Consistent marginals for the spin-½ Ising–Heisenberg three-leg ladder

Each cell n ∈ ℤ has spins aₙ, bₙ and cₙ of length ½ (ħ = 1), and

H = Σₙ [−aᶻₙaᶻₙ₊₁ − bᶻₙbᶻₙ₊₁ − cᶻₙcᶻₙ₊₁ + 2 (aₙ·bₙ + bₙ·cₙ)].

Bound the ground-state energy per cell, e, by requiring a cluster's density matrix to look translation invariant.

Gaps and percentages come from the printed, rounded numbers, unless stated otherwise.

On the consecutive sites b₁, c₁, a₂, b₂, c₂, a₃, b₃ (written b₁…b₃), sharing each term equally among its copies gives

K = −aᶻ₂aᶻ₃ − (1/2) (bᶻ₁bᶻ₂ + bᶻ₂bᶻ₃) − cᶻ₁cᶻ₂ + a₂·b₂ + a₃·b₃ + b₁·c₁ + b₂·c₂,

whose translates add up to H. The sectors of K begin at −2.64954 for total Sᶻ = ±½ (35 states), −1.716 for ±3/2 (21), −0.75 for ±5/2 (7) and 0.25 for ±7/2 (1). So e ≥ −2.6496 (bounds are verified and rounded outwards). Averaged over translations, the true state has the same reduced density matrix (marginal) on b₁…b₂ and b₂…b₃, and minimizing ⟨K⟩ under that condition raises the bound to −2.3584. To see what matters, each row below requires one more operator to have the same mean on all its copies in the cluster. Each was picked for its gain and simplicity, from up to 13 tried at that step.

operator | copies' means in the previous optimal density matrix | e ≥ | part of the full gain so far | lost if only this row is dropped (from unrounded values)
aₙ·bₙ | −0.48, −0.70 | −2.5729 | 26% | 28%
bₙ·cₙ | −0.69, −0.35 | −2.4283 | 76% | 28%
bᶻₙcᶻₙaˣₙ₊₁bˣₙ₊₁ + bᶻₙcᶻₙaʸₙ₊₁bʸₙ₊₁ | 0.072, 0.040 | −2.3764 | 94% | 5%
bˣₙcˣₙaᶻₙ₊₁bᶻₙ₊₁ + bʸₙcʸₙaᶻₙ₊₁bᶻₙ₊₁ | 0.049, 0.069 | −2.3609 | 99% | 5%

The multipliers of these conditions add terms that cancel between translates. Rounded, they give the certificate

K′ = −aᶻ₂aᶻ₃ − 0.5 bᶻ₁bᶻ₂ − 0.5 bᶻ₂bᶻ₃ − cᶻ₁cᶻ₂ + 1.9 a₂·b₂ + 0.1 a₃·b₃ + 0.1 b₁·c₁ + 1.9 b₂·c₂ + 1.4 (bᶻ₁cᶻ₁aˣ₂bˣ₂ + bᶻ₁cᶻ₁aʸ₂bʸ₂) − 1.4 (bᶻ₂cᶻ₂aˣ₃bˣ₃ + bᶻ₂cᶻ₂aʸ₃bʸ₃) − 1.4 (bˣ₁cˣ₁aᶻ₂bᶻ₂ + bʸ₁cʸ₁aᶻ₂bᶻ₂) + 1.4 (bˣ₂cˣ₂aᶻ₃bᶻ₃ + bʸ₂cʸ₂aᶻ₃bᶻ₃).

The sectors of K′ begin at −2.36311 for total Sᶻ = ±½, −2.328 for ±3/2, −2.335 for ±5/2 and 0.25 for ±7/2. So e ≥ −2.3632. The last row's −2.3609 uses the multipliers before rounding, and the full −2.3584 uses all the conditions, in separate certificates.

Matrix-product states of bond dimension χ give e ≤ −2.3461 (χ = 2) and −2.35458 (χ = 4 to 32). The best product state found has −1.75000, so the correlation energy is about 0.60458. The table's three lower bounds impose no condition, equal means for the terms of H, and equal marginals. The gap from the third to −2.35458 is given relative to the correlation energy.

best cluster tried of each length | states | no condition | terms of H | marginals | gap | time
a₁…c₂ | 64 | −2.369 | −2.369 | −2.369 | 2.4% | 0.4 s
b₁…b₃ | 128 | −2.6496 | −2.4283 | −2.3584 | 0.63% | 0.1 s
a₁…b₃ | 256 | −2.487 | −2.368 | −2.35551 | 0.15% | 0.3 s
a₁…c₃ | 512 | −2.367 | −2.3585 | −2.35551 | 0.15% | 0.8 s
b₁…b₄ | 1024 | −2.566 | −2.368 | −2.35470 | 0.020% | 7 s

Hence −2.35470 ≤ e ≤ −2.35458. The lower bound comes from the marginals on b₁…b₄, by a separate certificate that is not printed. On b₁…b₄, operators outside H close 99% of the gap left at −2.368.

uncertified mean | optimum on 7 spins | on 10 | trial state
aᶻₙaᶻₙ₊₁ | 0.173 | 0.173 | 0.173
bᶻₙbᶻₙ₊₁ | 0.118 | 0.113 | 0.113
cᶻₙcᶻₙ₊₁ | 0.173 | 0.173 | 0.173
aₙ·bₙ | −0.474 | −0.474 | −0.474
bₙ·cₙ | −0.474 | −0.474 | −0.474
bᶻₙcᶻₙaˣₙ₊₁bˣₙ₊₁ + bᶻₙcᶻₙaʸₙ₊₁bʸₙ₊₁ | 0.052 | 0.052 | 0.052
bˣₙcˣₙaᶻₙ₊₁bᶻₙ₊₁ + bʸₙcʸₙaᶻₙ₊₁bᶻₙ₊₁ | 0.052 | 0.052 | 0.052

The optimum has entropy 1.44 bits on b₁…b₃ but 1.82 on b₁…b₂, a drop that no translation-invariant state can have. On b₁…b₄ the drop is 0.094 bits.

With coefficient g on O = aₙ·bₙ + bₙ·cₙ, equal marginals within a₁…c₃ and freshly optimized trial states with χ ≤ 16 give:

g | e ≥ | e ≤ | product state | gap | ⟨O⟩ at the optimum | in the trial state
0.5 | −1.05575 | −1.05562 | −1.00000 | 0.23% | −0.710 | −0.710
1 | −1.44766 | −1.44699 | −1.25000 | 0.34% | −0.844 | −0.843
2 | −2.35551 | −2.35458 | −1.75000 | 0.15% | −0.948 | −0.948
3 | −3.32003 | −3.31938 | −2.25000 | 0.061% | −0.976 | −0.976
4 | −4.30210 | −4.30165 | −2.75000 | 0.029% | −0.987 | −0.987